The best shape of cluster for the attractive Hubbard model on the checkerboard lattice at n = 2/3

Spin-½ electrons move on an infinite two-dimensional lattice with sites A and B in each cell. Each cell's bonds, with the far end's cell offset in brackets, are of two types:
  α (sides): A–B, A–B(1,0), B–A(0,1), A–B(1,−1)
  β (diagonals): A–A(1,0), B–B(0,1)
Each site has six bonds.

  H = −Σ_bonds t T_ij + Σ_sites U d_i,

with T_ij = Σ_σ (c†_iσ c_jσ + h.c.), n_i = n_i↑ + n_i↓ and d_i = n_i↑ n_i↓. Here t = 1 and U = −2. There are n = 2/3 electrons per site, or 4/3 per cell, and e is the ground-state energy per site.

Which of these clusters of six sites gives the highest lower bound on e? Sites are named by position, so B10 is site B of cell (1,0).
  (a) A00 B00 B01 B02 B03 B04
  (b) A00 B00 B01 B02 A10 A20
  (c) A01 B01 A11 B11 A12 B20
  (d) A00 A02 A10 B10 B11 A12
  (e) A00 B00 A01 B01 B10 A11
  (f) A01 B01 B10 A11 B11 B21
  (g) A01 A02 B10 A11 B11 B12
  (h) A01 A02 B10 A11 B11 A12
  (i) A01 B01 A02 B10 A11 B11

Bounds are rounded outwards (lower ones down, upper ones up). Gaps come from the printed numbers.

Averaging a ground state over the lattice's symmetries keeps its energy and gives equivalent terms equal means. All sites are equivalent. So if a cluster operator h has the same total coefficient, for each type of term, as one cell of H − μ Σ n_i, then 2e − (4/3)μ = ⟨h⟩, which is at least the lowest level λ of h over all sectors of particle number and Sᶻ. Each bound has its own best μ, and a cluster's means refer to a mixture of the lowest states of h with the right density. A cell has four α bonds and two β bonds, so with the sites numbered as listed, equal weights are:
cluster | bonds | shape | weight of a bond (α, β) | of a site
(a) | α 12, β 23 34 45 56 | path | 4, 1/2 | 1/3
(b) | α 12, β 15 23 34 56 | path | 4, 1/2 | 1/3
(c) | α 12 14 34 36 45, β 13 | triangle, three dangling sites | 4/5, 2 | 1/3
(d) | α 14 25 34 56, β 13 26 45 | two triangles | 1, 2/3 | 1/3
(e) | α 12 15 23 34 35 56, β 24 36 | two triangles, 4-ring | 2/3, 1 | 1/3
(f) | α 12 13 15 34 45 46, β 14 35 | four triangles, two dangling sites | 2/3, 1 | 1/3
(g) | α 13 15 25 26 34 45, β 14 35 56 | five triangles | 2/3, 2/3 | 1/3
(h) | α 13 15 25 34 45 56, β 14 26 35 | five triangles | 2/3, 2/3 | 1/3
(i) | α 12 14 16 23 36 45 56, β 15 46 | four triangles, 4-ring | 4/7, 1 | 1/3

Upper bounds come from trial states. Uncorrelated sites, filled at random so as to minimize just the on-site terms, have energy −2/3. A Hartree–Fock state with no appreciable local spins and about equal densities on all sites gives e ≤ −2.3055. Separate strips holding 7/9 of the bonds, in matrix-product states of bond dimension 50, give e ≤ −2.0959. A gap is the distance from a lower bound to −2.3055, relative to the energy −2/3 + 2.3055 ≈ 1.6388 gained over the uncorrelated sites.

Each bound is at its best μ. N lists the particle numbers in one optimal mixture, with uncertified probabilities.
cluster | equal weights | optimized weights | gap | N | seconds
(a) | −5.1350 | −3.9793 | 102% | 3 (0.096), 4 (0.808), 5 (0.096) | 0.6
(b) | −4.9254 | −3.8891 | 97% | 4 | 0.3
(c) | −3.6445 | −3.3032 | 61% | 3 (0.116), 4 (0.768), 5 (0.116) | 0.4
(d) | −3.8890 | −3.3509 | 64% | 2 (0.075), 3 (0.030), 4 (0.795), 5 (0.044), 6 (0.038), 7 (0.013), 8 (0.005) | 0.2
(e) | −3.2563 | −2.9899 | 42% | 3 (0.16), 4 (0.70), 5 (0.12), 6 (0.02) | 0.5
(f) | −3.0743 | −2.9174 | 37% | 4 | 0.3
(g) | −3.3183 | −2.7656 | 28% | 2 (0.16), 3 (0.01), 4 (0.65), 5 (0.03), 6 (0.15) | 0.8
(h) | −3.3183 | −2.9160 | 37% | 4 (0.99), others (0.01) | 0.6
(i) | −3.0896 | −2.8319 | 32% | 3 (0.226), 4 (0.548), 5 (0.226) | 0.5

Cluster (g) is best after optimization, while with equal weights (f) is best. Reweighting helps (a) most, by 1.1557.

The weights of (a), at μ = −4.97, round to
  h = −4 T_12 − 1.14 T_23 − 0.77 T_34 − 0.09 T_45 − d_1 − 2.29 d_2 − 0.7 d_3 − 0.04 d_4 + 0.03 d_5 + 3.62 n_1 + 4.95 n_2 + 0.97 n_3 + 0.35 n_4 + 0.05 n_5.
With 0, 1, 2, … electrons the lowest levels are about 0.00, −0.52, −1.331, −1.331, −1.334, −1.334, −1.334, −1.22, −1.10, 0.32, 1.50, 9.14, 15.88. The proved minimum gives e ≥ [−1.3342 − 4.97 × 4/3]/2 ≥ −3.9805. A separate certificate, not shown, has less rounded coefficients, and its own minimum over all particle numbers gives −3.9793.

The weights of (i), at μ = −1.48, round to
  h = −1.36(T_12 + T_36)/2 − 1.82(T_14 + T_56)/2 − 0.47 T_16 − 0.29 T_23 − 0.06 T_45 − 2(T_15 + T_46)/2 − 3.44(d_1 + d_6)/2 + 0.04(d_2 + d_3)/2 − 0.6(d_4 + d_5)/2 + 2.11(n_1 + n_6)/2 + 0.57(n_2 + n_3)/2 + 0.28(n_4 + n_5)/2.
The levels are about 0.00, −1.72, −3.688, −3.691, −3.692, −3.689, −3.689, −3.57, −3.54, −2.26, −1.17, 0.50, 1.92. The proved minimum gives e ≥ [−3.6921 − 1.48 × 4/3]/2 ≥ −2.8328. A separate certificate with less rounded coefficients gives −2.8319.

For (g), at μ = −1.23, h is the sum over rows of the coefficient times the average of the operators.
operators | equal share | mean at equal shares (uncertified) | optimized coefficient, rounded
T_ij on α bonds, total −4:
  T_13, T_34 | 1/3 | 1.12 | −0.46
  T_15, T_45 | 1/3 | 0.74 | −2.37
  T_25 | 1/6 | 0.98 | −1.31
  T_26 | 1/6 | 1.61 | 0.14
T_ij on β bonds, total −2:
  T_14 | 1/3 | 1.12 | −0.27
  T_35 | 1/3 | 0.74 | −1
  T_56 | 1/3 | 0.98 | −0.73
d_i, total −4:
  d_1, d_4 | 1/3 | 0.10 | 0
  d_2 | 1/6 | 0.20 | 0
  d_3 | 1/6 | 0.10 | 0
  d_5 | 1/6 | 0.13 | −4
  d_6 | 1/6 | 0.20 | 0
n_i, total 2.46:
  n_1, n_4 | 1/3 | 0.56 | −0.54
  n_2 | 1/6 | 0.82 | 0.26
  n_3 | 1/6 | 0.56 | −0.2
  n_5 | 1/6 | 0.68 | 2.86
  n_6 | 1/6 | 0.82 | 0.08
The levels are about 0.00, −1.79, −3.885, −3.890, −3.896, −3.897, −3.898, −3.898, −3.898, −3.894, −3.890, −0.92, 0.92. The proved minimum gives e ≥ [−3.8985 − 1.23 × 4/3]/2 ≥ −2.7693. A separate certificate with less rounded coefficients gives −2.7656. Equal weights let ⟨T_26⟩ exceed ⟨T_15⟩ by 0.87, and the optimum brings both to about 0.91.

The gap 0.4601 of (g) splits among the terms of H by the difference of their uncertified means:
term | coefficient per site | mean in the bound | in the best trial state | part of the gap
T_ij on α bonds | −2 | 0.915 | 0.656 | 0.518
T_ij on β bonds | −1 | 0.632 | 0.772 | −0.140
d_i | −2 | 0.152 | 0.111 | 0.082

Two shapes can share H, each adding its own λ. Pairing (g) with (h) gives −2.7353, with (i) −2.7387 and with (e) −2.7652, and pairing it with (a), (b), (c), (d) or (f) gains nothing at this precision.

Result: −2.7353 ≤ e ≤ −2.3055, a gap of 26%. The lower bound comes from pairing (g) with (h), by a separate certificate that is not shown.

With U tripled, the optimized bounds become (a) −4.6205, (b) −4.4997, (c) −3.9425, (d) −3.9816, (e) −3.6941, (f) −3.6014, (g) −3.5033, (h) −3.5897 and (i) −3.5591, so the lead is unchanged.